The order of the low levels of B₃¹³⁺ (isosceles triangle with apex angle 120°, R = 1 bohr)

Two electrons move in the continuum around fixed nuclei: B(1) and B(3) are each a distance R from B(2), at an angle of 120°, where R = 1. In atomic units Ĥ = h₁ + h₂ + 1/r₁₂, with h = −∇²/2 − 5/r_B(1) − 5/r_B(2) − 5/r_B(3). Energies omit the nuclear repulsion, 2·25/1 + 25/1.732 ≈ 64.434. The point group is C2v, with B(1) at (0, 0.87, −0.17), B(2) at (0, 0, 0.33) and B(3) at (0, −0.87, −0.17). Levels are numbered 1¹A₁, 2¹A₁, … in each sector. How much of their order can be proved?

Bounds are rounded outwards (lower ones down, upper ones up). Gaps come from the printed numbers.

The states of h below −5.49 are counted by the eigenvalues above 1 of its Birman–Schwinger kernel. Expanding that in 1950 Sturmians, with a bound on the rest, shows that eigenvalue number 27 is at most 0.989, so there are only 26: 11×a₁ + 7×b₂ + 5×b₁ + 3×a₂. Gaussian orbitals |i⟩ approximate those, and 5×a₁ + 2×b₁ + 4×b₂ + a₂ more allow for correlation. Bounds on their residuals prove h ≥ Σ eᵢ|i⟩⟨i| − 5.49(1 − P), where P projects on all 38. These are the main ones used below, with their radius about the centre of charge, their mean inverse distance from each kind of centre (which shows where they sit) and their e:

orbital | √⟨r²⟩ | ⟨1/r_B(1)⟩ | ⟨1/r_B(2)⟩ | e
1a₁ | 0.509 | 1.17 | 4.54 | −22.790
1b₂ | 0.908 | 2.77 | 1.05 | −20.533
2a₁ | 0.886 | 2.65 | 1.59 | −20.192
3a₁ | 0.759 | 1.17 | 1.54 | −12.390
1b₁ | 0.84 | 0.99 | 1.49 | −12.087
2b₂ | 0.86 | 1.26 | 1.65 | −11.624
4a₁ | 1.1 | 0.95 | 1.65 | −10.374

Without repulsion a configuration has its bare energy, the sum of its e. A state with an electron outside P is only known to lie above −22.790 − 5.49 = −28.280, a ceiling on every bound from these orbitals. Bazley's projection restores part of the repulsion: by Cauchy–Schwarz, 1/r₁₂ is at least the operator that is (Q r₁₂ Q)⁻¹ on a set Q of configurations and 0 elsewhere, so that replacement lowers every level. Here Q holds all 1444 products, and the true Ĥ in the same space gives upper bounds (19 s). Each gap is relative to the level's distance below the one-electron ion at −22.756.

level | leading configuration (uncertified) | its bare energy | lower | upper | gap
1¹A₁ | (1a₁)² 83% | −22.790 − 22.790 = −45.580 | −43.430 | −43.246 | 0.90%
1³B₂ | 1a₁ 1b₂ over 99% | −22.790 − 20.533 = −43.323 | −42.344 | −42.274 | 0.36%
1¹B₂ | 1a₁ 1b₂ 98% | −22.790 − 20.533 = −43.323 | −42.157 | −42.074 | 0.43%
1³A₁ | 1a₁ 2a₁ over 99% | −22.790 − 20.192 = −42.982 | −41.953 | −41.878 | 0.39%
2¹A₁ | 1a₁ 2a₁ 76% | −22.790 − 20.192 = −42.982 | −41.353 | −41.114 | 1.3%
2³B₂ | 1b₂ 2a₁ over 99% | −20.533 − 20.192 = −40.725 | −40.060 | −39.992 | 0.39%
3¹A₁ | (1b₂)² 54% | −20.533 − 20.533 = −41.066 | −40.039 | −39.939 | 0.58%
2¹B₂ | 1b₂ 2a₁ 96% | −20.533 − 20.192 = −40.725 | −38.165 | −37.810 | 2.4%
4¹A₁ | (2a₁)² 60% | −20.192 − 20.192 = −40.384 | −38.116 | −37.768 | 2.3%
2³A₁ | 1a₁ 3a₁ 99% | −22.790 − 12.390 = −35.180 | −33.965 | −33.897 | 0.61%
5¹A₁ | 1a₁ 3a₁ 97% | −22.790 − 12.390 = −35.180 | −33.795 | −33.669 | 1.2%
1³B₁ | 1a₁ 1b₁ 99% | −22.790 − 12.087 = −34.877 | −33.666 | −33.604 | 0.57%
1¹B₁ | 1a₁ 1b₁ 97% | −22.790 − 12.087 = −34.877 | −33.524 | −33.414 | 1.0%
3³B₂ | 1a₁ 2b₂ 98% | −22.790 − 11.624 = −34.414 | −33.128 | −33.054 | 0.72%
3¹B₂ | 1a₁ 2b₂ 97% | −22.790 − 11.624 = −34.414 | −32.921 | −32.770 | 1.5%
3³A₁ | 1a₁ 4a₁ 97% | −22.790 − 10.374 = −33.164 | −32.079 | −32.017 | 0.67%

The same calculation puts every other level at −31.926 or above, so exactly 9·1 + 7·3 = 30 states lie lower, counting each level's spin and spatial degeneracy. The proved order is 1¹A₁ < 1³B₂ < 1¹B₂ < 1³A₁ < 2¹A₁ < {2³B₂, 3¹A₁} < {2¹B₂, 4¹A₁} < 2³A₁ < 5¹A₁ < 1³B₁ < 1¹B₁ < 3³B₂ < 3¹B₂ < 3³A₁, with overlapping enclosures in braces.

Separate Temple–Lehmann bounds with correlated Gaussians narrow 1¹A₁ to [−43.25285, −43.252296], 1³B₂ to [−42.276519, −42.276114], 1¹B₂ to [−42.076010, −42.075799], 2¹A₁ to [−41.12468, −41.12379], 3¹A₁ to [−39.9429, −39.9417] and 4¹A₁ to [−37.7866, −37.7844]. That sharpens the order to 1¹A₁ < 1³B₂ < 1¹B₂ < 1³A₁ < 2¹A₁ < 2³B₂ < 3¹A₁ < 2¹B₂ < 4¹A₁ < 2³A₁ < 5¹A₁ < 1³B₁ < 1¹B₁ < 3³B₂ < 3¹B₂ < 3³A₁.

Where one configuration makes up at least half of both a triplet and a singlet of the same symmetry, the best of these enclosures test Hund's rule. The means are those of the pure configuration in each spin:

configuration | levels | ⟨r₁₂⟩ | ⟨1/r₁₂⟩ | singlet − triplet | lower level
1a₁ 1b₂ | 1³B₂, 1¹B₂ | 1.10, 0.950 | 1.00, 1.29 | [0.200104, 0.200720] | triplet
1a₁ 2a₁ | 1³A₁, 2¹A₁ | 1.03, 0.924 | 1.04, 1.65 | [0.75332, 0.82921] | triplet
1b₂ 2a₁ | 2³B₂, 2¹B₂ | 1.63, 0.513 | 0.661, 2.91 | [1.827, 2.250] | triplet
1a₁ 3a₁ | 2³A₁, 5¹A₁ | 0.915, 0.849 | 1.28, 1.56 | [0.102, 0.296] | triplet
1a₁ 1b₁ | 1³B₁, 1¹B₁ | 0.921, 0.846 | 1.28, 1.52 | [0.080, 0.252] | triplet
1a₁ 2b₂ | 3³B₂, 3¹B₂ | 0.879, 0.814 | 1.37, 1.71 | [0.133, 0.358] | triplet